Ten quantum particles joined as two 4-cliques linked through 2 particles: bounds from springs

Ten distinguishable particles of mass 1, except that numbers 1, 2, 3, 8, 9 and 10 have mass 10, move in the three-dimensional continuum at zero total momentum. They are bonded along 1–2, 1–3, 1–4, 2–3, 2–4, 3–4, 4–5, 5–6, 6–7, 7–8, 7–9, 7–10, 8–9, 8–10, 9–10, and H = Σpᵢ²/2mᵢ + Σ_bonds v(r), with ħ = 1. Bound the ground-state energy E for v = −1/√r and v = r^(3/2).

Bounds are rounded outwards (lower ones down, upper ones up), and the constants in their formulas in the safe direction. Percentages come from the printed numbers.

If the kinetic energy is at least Σap², with each p conjugate to its bond, then E is at least the sum of the lowest levels e(a) of ap² + v. The naive split divides each particle's 1/2m equally among its bonds. Any springs kr²/2 on the bonds give a split that wastes nothing: if their ground state has ⟨r²⟩ = (3/2)D on a bond, then a = kD²/2 and p = Σₗ⟨rₗ·r⟩pₗ/⟨r²⟩ (optimized Hall–Post). In the tables D, a and e are rounded down in turn, and sums count each bond of a row. For k = 1 the normal modes' z = ω² solve (5z − 2)⁴(10z² − 51z + 32)(10z³ − 71z² + 114z − 2) = 0, and are 0.01774, 0.4000, 0.4000, 0.4000, 0.4000, 0.7327, 2.416, 4.367, 4.666, so Σω = ΣD ≈ 9.323.
bonds | naive a | D | a
1–2, 1–3, 2–3, 8–9, 8–10, 9–10 | 1/60 + 1/60 = 1/30 | 0.316227 | 0.049999
1–4, 2–4, 3–4, 7–8, 7–9, 7–10 | 1/60 + 1/8 = 17/120 | 0.649393 | 0.210855
4–5, 6–7 | 1/8 + 1/4 = 3/8 | 1.151779 | 0.663297
5–6 | 1/4 + 1/4 = 1/2 | 1.226049 | 0.751598

For v = −1/√r, scaling gives e(a) ≥ −0.438042/a^(1/3). The best springs obey k ∝ 1/D^(5/4), solved by iteration (0.1 s) and rounded.
bond | naive e | e at k = 1 | tuned k | D | a | e
1–2 (×6) | −1.362 | −1.1891 | 1 | 0.35578 | 0.06328 | −1.0993
1–4 (×6) | −0.841 | −0.7360 | 0.16 | 1.55821 | 0.19424 | −0.7564
4–5 (×2) | −0.608 | −0.5023 | 0.028 | 6.24977 | 0.54683 | −0.5357
5–6 | −0.552 | −0.4818 | 0.02 | 8.14541 | 0.66347 | −0.5023
Summing over bonds gives E ≥ −14.986 (naive), −13.0370 (k = 1) and −12.7079 (tuned k). Parabolas α + 1.26 kr²/2 that touch v lie above it, so envelope theory gives Σα + (3/2)Σω ≤ −17.435 + 6.216 × √1.26, and E ≤ −10.457. A Gaussian with variances sD has ⟨H⟩ ≤ 1.5539/s − 12.897/s^(1/4), so E ≤ −12.337 at s = 0.378. Write it as exp(−ρ²/4s). Any function of this hyperradius ρ sees at most −0.23021∇² − 29.054/√ρ in 27 dimensions, the operator that reproduces those terms, so E ≤ −12.382.
Thus −12.7079 ≤ E ≤ −12.382. Relative to the best upper bound, the three splits fall short by 21%, 5.3% and 2.6%, and the envelope misses by 16%. Tuning the springs closes 50% of the gap left at k = 1.

For v = r^(3/2), scaling gives e(a) ≥ 2.70809 a^(3/7). The best springs obey k ∝ 1/D^(1/4), solved by iteration (0.1 s) and rounded.
bond | naive e | e at k = 1 | tuned k | D | a | e
1–2 (×6) | 0.630 | 0.75002 | 1 | 0.323592 | 0.052355 | 0.76497
1–4 (×6) | 1.171 | 1.38976 | 0.82 | 0.713638 | 0.208804 | 1.38395
4–5 (×2) | 1.778 | 2.27118 | 0.7 | 1.363655 | 0.650844 | 2.25281
5–6 | 2.012 | 2.39615 | 0.68 | 1.478527 | 0.743254 | 2.38471
Summing over bonds gives E ≥ 16.374 (naive), 19.77719 (k = 1) and 19.78385 (tuned k). Parabolas α + 1.95 kr²/2 that touch v lie above it, so envelope theory gives Σα + (3/2)Σω ≤ 2.947 + 12.551 × √1.95, and E ≤ 20.474. A Gaussian with variances sD has ⟨H⟩ ≤ 3.13769/s + 23.8609 s^(3/4), so E ≤ 19.801 at s = 0.37. Functions of its hyperradius see at most −0.464843∇² + 2.02844 ρ^(3/2) in 27 dimensions, so E ≤ 19.798.
Thus 19.78385 ≤ E ≤ 19.798. Relative to the best upper bound, the three splits fall short by 17%, 0.11% and 0.071%, and the envelope misses by 3.4%. Tuning the springs closes 32% of the gap left at k = 1.